Rydberg blockade on a king's graph with vacancies (11 atoms), at detuning Δ = 1.5

11 atoms sit on a square grid of spacing 1 (dots are empty):
  1  2  3
  4  5  6
  7  8  .
  9 10 11
A radius of 1.6 blockades 24 pairs: 1–2, 1–4, 1–5, 2–3, 2–4, 2–5, 2–6, 3–5, 3–6, 4–5, 4–7, 4–8, 5–6, 5–7, 5–8, 6–8, 7–8, 7–9, 7–10, 8–9, 8–10, 8–11, 9–10, 10–11. No such pair may be doubly excited. In units of half the Rabi frequency, H = −Σ σˣᵢ − Δk on the allowed configurations, where k counts excited atoms and Δ = 1.5. Bound the lowest energy E₀.

Bounds, including those on Hψ/ψ, ⟨k⟩ and the cliques' levels, are rounded outwards (lower ones down, upper ones up). Widths come from the printed bounds.

Keeping the blockade only inside the cliques {1,2,4,5}, {3,6}, {7,8,9,10}, {11} enlarges the space, which can only lower the energy. Each clique is then a superatom whose drive grows as √size, with lowest level −(1.5 + √(2.25 + 4×4))/2 > −2.887, −(1.5 + √(2.25 + 4×2))/2 > −2.351 and −(1.5 + √(2.25 + 4×1))/2 = −2, so E₀ ≥ −2×2.887 − 2.351 − 2 = −10.125.

Off-diagonal elements are ≤ 0, so E₀ ≥ min Hψ/ψ for any ψ > 0 (Barta). The N(k) configurations with k excitations leave at most F(k) atoms free to be excited. Take ψ = 0.88ᵏ. Then Hψ/ψ (last column) is lowest for an excited set that leaves the most free:
k | N | such a set | its free atoms | F | −k/0.88 − 1.5k − 0.88F ≥
0 | 1 | {} | {1…11} | 11 | −9.68
1 | 11 | {11} | {1…7,9} | 8 | −9.68
2 | 31 | {9,11} | {1…6} | 6 | −10.56
3 | 25 | {1,3,11} | {7,9} | 2 | −9.67
4 | 6 | {1,3,7,11} | {} | 0 | −10.55
So this ψ gives E₀ ≥ −10.56. From above, ψ = 1.4ᵏ weights the rows by N×1.96ᵏ ≈ 1, 21.6, 119, 188, 88.5. The unrounded weights give ⟨k⟩ ≥ 2.816, so E₀ ≤ −(1.5 + 2/1.4)⟨k⟩ ≤ −8.24.

Now let ψ be any function of k. Barta gives E₀ ≥ −10.09 if every ratio r(k) = ψ(k+1)/ψ(k) has F(k)r(k) ≤ 10.09 − 1.5k − k/r(k−1). Rounding each down:
  r(0) = 10.09/11 → 0.9172
  r(1) = (10.09 − 1.5 − 1/0.9172)/8 → 0.9374
  r(2) = (10.09 − 3 − 2/0.9374)/6 → 0.826
  r(3) = (10.09 − 4.5 − 3/0.826)/2 → 0.979
and finally 10.09 − 6 − 4/0.979 ≈ 0.0042 ≥ 0. This is a tridiagonal eigenproblem with squared off-diagonals (k+1)F(k) = 11, 16, 18, 8. Rayleigh's upper bound replaces F(k) by its mean (k+1)N(k+1)/N(k), giving 11, 2²×31/11 ≈ 11.3, 3²×25/31 ≈ 7.26, 4²×6/25 ≈ 3.84.

Or each excited atom brings its own factor:
atoms | neighbours | factor | true occupation ≈
11 | 11: {8,10} | 1.59 | 0.77
1 | 1: {2,4,5} | 1.08 | 0.51
3 | 3: {2,5,6} | 1.07 | 0.36
9 | 9: {7,8,10} | 1.14 | 0.53
6 | 6: {2,3,5,8} | 1.07 | 0.34
10 | 10: {7,8,9,11} | 0.33 | 0.01
2 | 2: {1,3,4,5,6} | 0.3 | 0.01
4 | 4: {1,2,5,7,8} | 1.06 | 0.19
7 | 7: {4,5,8,9,10} | 1.12 | 0.19
5 | 5: {1,2,3,4,6,7,8} | 0.3 | 0.01
8 | 8: {4,5,6,7,9,10,11} | 0.33 | 0.003
Of the 74 configurations, none is worse than the first of these three:
  {10} excited, {1…6} free: −1.5 − 1/0.33 − 1.08 − 2×0.3 − 2×1.07 − 1.06 ≥ −9.411
  {4,6,10} excited, none free: −4.5 − 1/1.06 − 1/1.07 − 1/0.33 ≥ −9.409
  {3,4,10} excited, none free: −4.5 − 1/1.07 − 1/1.06 − 1/0.33 ≥ −9.409
So E₀ ≥ −9.411, against −10.56 with one factor.

Barta's and Rayleigh's bounds, each optimized separately, with parameters counted after symmetry and widths relative to the 2.9532 that driving provably gains below −6:
  ψ(k), from the two tridiagonal eigenvalues (4 parameters): [−10.0890, −8.3406], 59%
  a factor per excited atom (11 parameters): [−9.3842, −8.9319], 15%
  × a function of k (14 parameters): [−9.2344, −8.9350], 10%
  × a factor per free atom (21 parameters): [−9.0206, −8.9515], 2.3%
  × pair factors at distance 2 in the blockade graph (38 parameters): [−9.0006, −8.9522], 1.6%
  eigenvector (all 74 configurations): [−8.9533, −8.9532]

Elsewhere ψ(k) gives [−2.39, −2.18] at Δ = −4, [−6.60, −5.22] at Δ = 0, [−11.50, −9.83] at Δ = 2 and [−80.41, −80.19] at Δ = 20. For large Δ the ends approach −4Δ − 8/Δ and −4Δ − 3.84/Δ.